Ground-state bootstrap of coupled anharmonic modes

On the whole of ℝ², with ħ = 1, H = ½(p_x² + p_y²) + V and
  V = x⁴ − y² + 0.5y⁴ + x²y² + 0.1x³.
Bound the ground energy E₀ on both sides.

Bounds, including derived ones, are rounded outwards (lower ones down, upper ones up). Widths and growth factors come from the printed numbers, and keep two significant digits.

The ground state is invariant under y → −y. The partial derivatives of V are
  V_x = 4x³ + 2xy² + 0.3x²
  V_y = 2x²y + 2y³ − 2y
Stationarity, ⟨[H, O]⟩ = 0, gives
  O = xp_x: ⟨p_x²⟩ = 4⟨x⁴⟩ + 2⟨x²y²⟩ + 0.3⟨x³⟩
  O = yp_y: ⟨p_y²⟩ = 2⟨x²y²⟩ + 2⟨y⁴⟩ − 2⟨y²⟩
  O = p_x: 4⟨x³⟩ + 2⟨xy²⟩ + 0.3⟨x²⟩ = 0
So E₀ = ⟨ε⟩, with ε = 3x⁴ + 3x²y² + 1.5y⁴ + 0.25x³ − 2y².

Every state has ⟨O†O⟩ ≥ 0, and the ground state also has ⟨O†[H, O]⟩ ≥ 0, as O cannot lower its energy. For O = ∂_x + W, with a polynomial W, these are ⟨P⟩ ≥ 0 and ⟨N⟩ ≥ 0, where
  P = xV_x + W² − W_x, N = ½V_xx − 2WV_x + 0.5|∇W|², and likewise in the other variables.

From below:
  O = ∂_x + 1.7x: P₁ = 4x⁴ + 2x²y² + 0.3x³ + 2.89x² − 1.7
  O = ∂_y + 0.6y: P₂ = 2x²y² + 2y⁴ − 1.64y² − 0.6
  ε − 0.5P₁ − 0.5P₂ = x⁴ + x²y² + 0.5y⁴ + 0.1x³ − 1.445x² − 1.18y² + 1.15
This equals 0.38 + vᵀGv, where the positive pivots of G's Gaussian elimination show that it is a sum of squares:
  v = (y², x², x, 1), G = [0.5, 0.5, 0, −0.59; 0.5, 1, 0.05, −0.74; 0, 0.05, 0.035, 0; −0.59, −0.74, 0, 0.77], pivots ≈ 0.50, 0.50, 0.030, 0.021
Hence E₀ ≥ 0.38.

From above:
  O = ∂_x + 2.6x: N₃ = −20.8x⁴ − 10.4x²y² − 1.56x³ + 6x² + y² + 0.3x + 3.38
  O = ∂_y + 1.9y: N₄ = −7.6x²y² − 7.6y⁴ + x² + 10.6y² + 0.805
  −ε − 0.19N₃ − 0.21N₄ + 0.01V_x = 0.952x⁴ + 0.572x²y² + 0.096y⁴ + 0.0864x³ + 0.02xy² − 1.347x² − 0.416y² − 0.057x − 0.81125
This equals −1.31 + vᵀGv:
  v = (y², x², x, 1), G = [0.096, 0.286, 0.01, −0.208; 0.286, 0.952, 0.0432, −0.68; 0.01, 0.0432, 0.013, −0.0285; −0.208, −0.68, −0.0285, 0.49875], pivots ≈ 0.096, 0.10, 0.010, 0.012
Hence E₀ ≤ 1.31.

Give weight 1 to x and y and weight 2 to each momentum. Both conditions, for all O up to a total weight, and stationarity, for products of two such O, form a semidefinite program in the moments. Its least and greatest ⟨H⟩ bound E₀, and its duals are checked exactly. The width between the bounds is relative to the zero-point energy, E₀ − min V ≈ 1.38.

constraints | free moments | lower | upper | width | seconds
⟨V⟩ with position moments only | 8 | −0.5001 | none | — | 0.02
weight 2, without ⟨O†[H, O]⟩ ≥ 0 | 7 | 0.41 | none | — | 0.03
weight 2 (8 operators) | 10 | 0.41 | 1.29 | 0.64 | 0.04
weight 3 (16 operators) | 20 | 0.8710 | 1.00 | 0.093 | 0.07
weight 4 (30 operators) | 30 | 0.880557 | 0.8852 | 0.0034 | 0.2
weight 5 (50 operators) | 48 | 0.88063715 | 0.880658 | 1.5×10⁻⁵ | 0.7
weight 6 (80 operators) | 65 | 0.88063754 | 0.88063768 | 1.0×10⁻⁷ | 3

Trial states give E₀ ≤ 0.8865 (Hartree product) and E₀ ≤ 0.88063756 (44 oscillator states a variable). The bootstrap's upper bound passes the first at weight 4.

With constraints left out at weight 4, each bound's distance from the opposite end of the best interval, [0.88063754, 0.88063756], grows by the factor in brackets:

restriction | lower | upper
momenta appear in no product | 0.863 (×220) | 1.29 (×90)
no product of two momenta | 0.87998 (×8.2) | 0.8863 (×1.2)
no O above weight 2 mixes variables | 0.869 (×140) | 0.9303 (×11)
⟨O†O⟩ only without momenta | 0.62 (×3200) | 1.02 (×31)
⟨O†[H, O]⟩ ≥ 0 only to weight 3, stationarity kept | 0.8710 (×120) | 1.00 (×26)

The same constraints bound other means. The further columns are uncertified.

mean of | certified at weight 4 | a loose optimum at weight 2, without ⟨O†[H, O]⟩ ≥ 0 | Hartree product state
x | [−0.01917, −0.01857] | −0.017 | −0.018
x² | [0.25863, 0.25958] | 0.29 | 0.26
y² | [0.5115, 0.5206] | 0.87 | 0.51
x²y² | [0.1211, 0.1238] | 0.26 | 0.13
x⁴ | [0.18563, 0.18662] | 0.086 | 0.18
p_x² | [0.9840, 0.9859] | 0.85 | 0.99

O = y − 0.04x²y − 0.09y³ has zero mean, ⟨O[H, O]⟩ ≤ 0.3774 and ⟨O²⟩ ≥ 0.3944, so E₁ − E₀ ≤ 0.957 (diagonalization gives 0.934). The variance of x is at least 0.258, so the dipole sum rule makes its polarizability at least 4 × 0.258² ≥ 0.266. The harmonic approximation min V + ½Σω, with min V ≈ −0.5 and ω ≈ 1.41, 2, gives 1.205, which is provably too high.